Positive operators on two qubits: is (A + B)² ≥ A²?

X, Y, Z are Pauli matrices, and a string is a product of them. Show that A and B are nonnegative, and decide whether (A + B)² ≥ A², as it would be for numbers.
  (a) A = 8 − 3X₁X₂ + 4Z₁X₂ + 3Y₁Y₂; B = 4 + 3Z₁ − Z₁X₂
  (b) A = 6 + 2X₁X₂ + 2Z₁X₂ − 3Y₁Y₂; B = 5 − 2Z₁ + 3Z₁X₂
  (c) A = 4 − X₁X₂ + Z₁X₂ + 2Y₁Y₂; B = 3 − Z₁ − 2Z₁X₂
  (d) A = 7 + 3X₁X₂ + 2Z₁X₂ + 3Y₁Y₂; B = 5 + 4Z₁ − Z₁X₂

Bounds are rounded outwards (lower ones down, upper ones up).

(a) A sum Σ aP of mutually anticommuting strings squares to Σ a², so it is at least −√(Σ a²). Splitting the terms into such groups,
  −3X₁X₂ + 4Z₁X₂ ≥ −√(9 + 16) = −5
  3Y₁Y₂ ≥ −3
and A ≥ 0. Likewise
  3Z₁ − Z₁X₂ ≥ −4 (term by term)
and B ≥ 0. If A and B commuted, that would settle it. But AB − BA = 18iY₁X₂ − 6iY₁ + 18iX₁Y₂.

Anticommuting pairs drop out of the symmetric product: AB + BA = 56 − 24X₁X₂ + 24X₂ + 16Z₁X₂ − 6X₁Z₂ + 24Y₁Y₂ + 48Z₁, and B² = 26 − 6X₂ + 24Z₁ − 8Z₁X₂. The question is whether M = (A + B)² − A² = AB + BA + B² = 82 + 2H is nonnegative, where H = −12X₁X₂ + 9X₂ + 4Z₁X₂ − 3X₁Z₂ + 12Y₁Y₂ + 36Z₁.

Take the state (unnormalized, with Z = 1 on ↑):
  2|↑↑⟩ − |↑↓⟩ − 3|↓↑⟩ + 7|↓↓⟩ on sites 1 and 2, with ⟨Z₁⟩ = −53/63, ⟨X₂⟩ = −46/63, ⟨X₁X₂⟩ = 34/63, ⟨X₁Z₂⟩ = 2/63, ⟨Y₁Y₂⟩ = −22/63, ⟨Z₁X₂⟩ = 38/63
This gives ⟨H⟩ = −12·(34/63) + 9·(−46/63) + 4·(38/63) − 3·(2/63) + 12·(−22/63) + 36·(−53/63) = −2848/63 ≤ −45.2063. Then ⟨M⟩ = 82 + 2·(−2848/63) = −530/63 ≤ −8.4126, so the inequality is false. M's least eigenvalue (uncertified) is about −8.881.

(b) Grouping the terms,
  2X₁X₂ + 2Z₁X₂ ≥ −√(4 + 4) = −2√2
  −3Y₁Y₂ ≥ −3
and A ≥ 3 − 2√2 ≥ 0.17. Likewise
  −2Z₁ + 3Z₁X₂ ≥ −5 (term by term)
and B ≥ 0. But AB − BA = 8iY₁X₂ − 12iY₁ + 12iX₁Y₂.

Now AB + BA = 72 + 20X₁X₂ − 8X₂ + 56Z₁X₂ − 18X₁Z₂ − 30Y₁Y₂ − 24Z₁, and B² = 38 − 12X₂ − 20Z₁ + 30Z₁X₂. The question is whether M = AB + BA + B² = 110 + 2H is nonnegative, where H = 10X₁X₂ − 10X₂ + 43Z₁X₂ − 9X₁Z₂ − 15Y₁Y₂ − 22Z₁.

Take the state:
  6|↑↑⟩ − 5|↑↓⟩ − |↓↑⟩ − 2|↓↓⟩ on sites 1 and 2, with ⟨Z₁⟩ = 28/33, ⟨X₂⟩ = −28/33, ⟨X₁X₂⟩ = −7/33, ⟨X₁Z₂⟩ = −16/33, ⟨Y₁Y₂⟩ = 17/33, ⟨Z₁X₂⟩ = −32/33
This gives ⟨H⟩ = 10·(−7/33) − 10·(−28/33) + 43·(−32/33) − 9·(−16/33) − 15·(17/33) − 22·(28/33) = −631/11 ≤ −57.3636. Then ⟨M⟩ = 110 + 2·(−631/11) = −52/11 ≤ −4.7272, so the inequality is false. M's least eigenvalue is about −4.792.

(c) Grouping the terms,
  −X₁X₂ + Z₁X₂ ≥ −√(1 + 1) = −√2
  2Y₁Y₂ ≥ −2
and A ≥ 2 − √2 ≥ 0.58. Likewise
  −Z₁ − 2Z₁X₂ ≥ −3 (term by term)
and B ≥ 0. But AB − BA = −2iY₁X₂ − 4iY₁ − 4iX₁Y₂.

Now AB + BA = 20 − 6X₁X₂ − 2X₂ − 10Z₁X₂ − 8X₁Z₂ + 12Y₁Y₂ − 8Z₁, and B² = 14 + 4X₂ − 6Z₁ − 12Z₁X₂. The question is whether M = AB + BA + B² = 34 + 2H is nonnegative, where H = −3X₁X₂ + X₂ − 11Z₁X₂ − 4X₁Z₂ + 6Y₁Y₂ − 7Z₁.

Take the state:
  5|↑↑⟩ + 4|↑↓⟩ + |↓↓⟩ on sites 1 and 2, with ⟨Z₁⟩ = ⟨X₂⟩ = ⟨Z₁X₂⟩ = 20/21, ⟨X₁X₂⟩ = 5/21, ⟨X₁Z₂⟩ = −4/21, ⟨Y₁Y₂⟩ = −5/21
This gives ⟨H⟩ = −3·(5/21) + 20/21 − 11·(20/21) − 4·(−4/21) + 6·(−5/21) − 7·(20/21) = −123/7 ≤ −17.5714. Then ⟨M⟩ = 34 + 2·(−123/7) = −8/7 ≤ −1.1428, so the inequality is false. M's least eigenvalue is about −1.317.

(d) Grouping the terms,
  3X₁X₂ + 2Z₁X₂ ≥ −√(9 + 4) = −√13
  3Y₁Y₂ ≥ −3
and A ≥ 4 − √13 ≥ 0.39. Likewise
  4Z₁ − Z₁X₂ ≥ −5 (term by term)
and B ≥ 0. But AB − BA = −24iY₁X₂ + 6iY₁ + 24iX₁Y₂.

Now AB + BA = 66 + 30X₁X₂ + 16X₂ + 6Z₁X₂ − 6X₁Z₂ + 30Y₁Y₂ + 56Z₁, and B² = 42 − 8X₂ + 40Z₁ − 10Z₁X₂. The question is whether M = AB + BA + B² = 108 + 2H is nonnegative, where H = 15X₁X₂ + 4X₂ − 2Z₁X₂ − 3X₁Z₂ + 15Y₁Y₂ + 48Z₁.

Take the state:
  |↑↓⟩ − 4|↓↑⟩ + 2|↓↓⟩ on sites 1 and 2, with ⟨Z₁⟩ = −19/21, ⟨X₂⟩ = −16/21, ⟨X₁X₂⟩ = ⟨Y₁Y₂⟩ = −8/21, ⟨X₁Z₂⟩ = −4/21, ⟨Z₁X₂⟩ = 16/21
This gives ⟨H⟩ = 15·(−8/21) + 4·(−16/21) − 2·(16/21) − 3·(−4/21) + 15·(−8/21) + 48·(−19/21) = −412/7 ≤ −58.8571. Then ⟨M⟩ = 108 + 2·(−412/7) = −68/7 ≤ −9.7142, so the inequality is false. M's least eigenvalue is about −9.948.